Temple's bound by hand for the lowest S level of charges −1, −1, +2 with masses 2, 1, 8

Particles 1, 2 and 3 have charges −1, −1, +2 and masses 2, 1, 8, and move in continuous space. With ħ = 1,
H = p₁²/4 + p₂²/2 + p₃²/16 − 2/r₁ − 2/r₂ + 1/r₁₂,
where r₁ and r₂ are measured from particle 3 and p₃ = −p₁ − p₂.
The S sector has L = 0 and even parity. Its continuum starts at E∞ = −3.2, the 1s energy of the pair (1, 3), whose reduced mass is 1.6. Enclose its lowest level E₁ with a single exponential, relative to the binding energy B = E∞ − E₁.

Bounds are rounded outwards (lower ones down, upper ones up). Gaps and the final percentages come from the printed numbers.

Removing the recoil. Particle 3's kinetic energy and a share of particle 1's attraction form a hydrogenic problem, so p₃²/16 − 0.4/r₁ ≥ −8 × 0.4²/2. That leaves an atom with a fixed centre:
H ≥ H′ = p₁²/4 + p₂²/2 − 1.6/r₁ − 2/r₂ + 1/r₁₂ − 0.64

The next level. Removing the positive term 1/r₁₂ lowers the first levels to −5.2 (1s1s), −3.7 (1s2s), −3.4222… (1s3s) and −3.325 (1s4s). On 1s1s, 1s2s and 1s3s, r₁₂ has the matrix D ≈ [0.90753, −0.25117, −0.10752; −0.25117, 3.0445, −0.91381; −0.10752, −0.91381, 6.7704], and by Cauchy–Schwarz 1/r₁₂ is at least the operator that is D⁻¹ on them and 0 elsewhere (Bazley's projection). Adding D⁻¹ to their energies gives [−4.0658, 0.1032, 0.0319; 0.1032, −3.3483, 0.0491; 0.0319, 0.0491, −3.2674], with eigenvalues −4.0811, −3.3630 and −3.2374. 1s4s and the higher states stay put, so, rounding down, E₂ ≥ −3.363. With no level in between, (H − E₁)(H + 3.363) ≥ 0, which is Temple's E₁ ≥ ⟨H⟩ − σ²/(−3.363 − ⟨H⟩) for a state with ⟨H⟩ < −3.363 and variance σ².

An uncorrelated function. Take φ = exp(−3.2r₁ − 0.3r₂), with θᵢ the angle at particle i:
Hφ/φ = −3.250625 − 1.6625/r₂ + 1/r₁₂ − 0.12 cos θ₃.
Here ⟨1/r₂⟩ = 0.3, ⟨1/r₁₂⟩ ≈ 0.295781 and ⟨cos θ₃⟩ = 0, so ⟨H⟩ ≈ −3.250625 − 0.498750 + 0.295781 = −3.453594, which rounds up to −3.45359. Also ⟨1/r₁₂²⟩ ≈ 0.169435, ⟨1/r₂²⟩ = 0.18, ⟨1/(r₂r₁₂)⟩ = 4824/30625, ⟨cos² θ₃⟩ = 1/3 and ⟨cos θ₃/r₁₂⟩ = 4608/214375. The covariances of 1/r₂, 1/r₁₂ and cos θ₃ are
[0.0900, 0.0688, 0; 0.0688, 0.0819, 0.0215; 0, 0.0215, 0.333].
Weighted by the coefficients in Hφ/φ, the diagonal gives 0.2488 + 0.0819 + 0.0048 and the cross terms −0.2339, so σ² ≈ 0.1016. Subtracting 0.1016/0.09059 gives −4.576 ≤ E₁ ≤ −3.45359.

For scale, a separate calculation with 126 Hylleraas terms gives −3.776132 ≤ E₁ ≤ −3.776071, whose upper end gives B ≈ 0.576. These are several choices of exp(−αr₁ − βr₂ + γr₁₂), some tuned on a coarse grid:
choice | α, β, γ | E₁ ≤ | σ² | E₁ ≥ | gap/B
hydrogenic | 3.2, 16/9, 0 | −3.5725 | 1.246 | −9.52 | 10
tuned for ⟨H⟩ at γ = 0 | 3.1, 1.2, 0 | −3.7477 | 0.6643 | −5.475 | 3.0
tuned for Temple at γ = 0 | 3.2, 0.3, 0 | −3.45359 | 0.1016 | −4.576 | 1.9
tuned for ⟨H⟩ | 3.1, 1.2, 0.05 | −3.751 | 0.561 | −5.197 | 2.5
tuned for Temple | 3.2, 0.3, 0 | −3.45359 | 0.1016 | −4.576 | 1.9
exact cusps | 3.2, 16/9, 2/3 | −3.6191 | 0.884 | −7.071 | 6.0

One more term, ψ = (1 + t f) exp(−3.2r₁ − 0.3r₂), with t chosen for the lower bound:
f | t | E₁ ≤ | σ² | E₁ ≥ | gap/B
r₁₂² | −0.0032 | −3.47544 | 0.1172 | −4.518 | 1.8
r₁r₂ cos θ₃ | 0.0065 | −3.45399 | 0.0996 | −4.549 | 1.9
r₂² | −0.0033 | −3.4756 | 0.1202 | −4.544 | 1.9
The table leaves out f = r₁₂, (r₁ − r₂)², r₁r₂, r₁, r₂ and (r₁₂ − r₂), each of which removes under 3% of the lower bound's error. For f = r₁₂², in Lehmann's form, E₁ ≥ −3.363 + ‖(H + 3.363)ψ‖²/⟨ψ|H + 3.363|ψ⟩ ≈ −3.363 − (0.1098 + 2.017t + 219.8t²)/(0.09059 − 1.073t − 248.4t²), which at t = −0.0032 is at least −4.518.

Measured from −3.776071, that function's upper bound is 52% of B higher and its lower bound 130% lower, against 250% without repulsion. Bazley's small matrix itself gives E₁ ≥ −4.082, which is 53% lower, and so beats every Temple bound from these one- and two-term functions.